Particular solutions in a convex quadrilateral

The vertices are A(0, 0), B(4, 0), C(5, 1) and D(1, 2), anticlockwise. Enclose the lowest eigenvalues of the continuum −∇² with hard walls.

Bounds are rounded outwards (lower ones down, upper ones up), and the relative error ε is rounded up.

In polar coordinates about a corner, with θ = 0 on the next side and continuous across the polygon, write [ν] = J_ν(2.06r) sin νθ. If ν is a multiple of 180°/angle, this vanishes on both adjacent sides. The sum u of the terms below solves −∇²u = 2.06²u exactly, and is fitted to be small on the walls. Every fit starts from an accurate finite-element estimate of the level.

corner | angle | terms | r, θ at (2, 0.8) | value there
A | 63.43° | 0.66[2.838] + 0.4[5.675] | 2.154, 21.8° | 0.281
B | 135° | 0.08[4/3] − 0.26[4] + 0.07[16/3] | 2.154, 113.2° | −0.100
C | 59.04° | 0.15[3.049] + 0.3[6.098] | 3.007, 17.9° | 0.082
D | 102.53° | 1.4[1.756] − 0.76[3.511] + 0.64[5.267] | 1.562, 66.4° | 0.736

side | u at its midpoint, corner by corner | proved bound on its size along the side
AB | −0.030 + 0.036 = 0.006 | 0.024
BC | 0.001 + 0.022 = 0.023 | 0.029
CD | −0.055 + 0.065 = 0.010 | 0.021
DA | −0.0285 + 0.0376 = 0.0091 | 0.0098

On the disc of radius 0.8 about (2, 0.8), the angular mean of u is 0.999 J₀(2.06r), whose square integrates to 0.999²π×0.8²(J₀² + J₁²), with J₀ = 0.428 and J₁ = 0.574 at the rim. So ‖u‖ ≥ 1.01. Then ε = (wall maximum)√area/‖u‖ ≤ 0.029√6.5/1.01 ≤ 0.074, and Moler–Payne puts a level between 2.06²/(1 ± ε), in [3.95, 4.59]. It is λ₁, since finite elements prove λ₂ ≥ 6.66. Longer sums, with the wavenumber refitted, give:

terms | relative error ε | lower | upper | time
16 | 0.013 | 4.23 | 4.35 | 0.2 s
24 | 0.00089 | 4.2828 | 4.2905 | 0.2 s
32 | 2.2×10⁻⁵ | 4.28653 | 4.28673 | 0.2 s
40 | 9.1×10⁻⁷ | 4.2866291 | 4.2866370 | 0.3 s

With one corner left out and all 32 terms placed at the others, ε is 0.0059 without B (ν = 4/3), 0.0025 without D (ν = 1.756), 0.00056 without C (ν = 3.049) and 6.1×10⁻⁵ without A (ν = 2.838).

Higher levels are enclosed in the same way, and numbered by finite-element bounds on their neighbours.

level | the one before ≤ | the next ≥ | ε, 40 terms | enclosure
2 | 4.29 | 9.82 | 9.8×10⁻⁶ | 6.71801 to 6.71815
3 | 6.72 | 13.1 | 7.1×10⁻⁶ | 9.93780 to 9.93795
4 | 9.94 | 14.3 | 3.0×10⁻⁵ | 13.40542 to 13.40623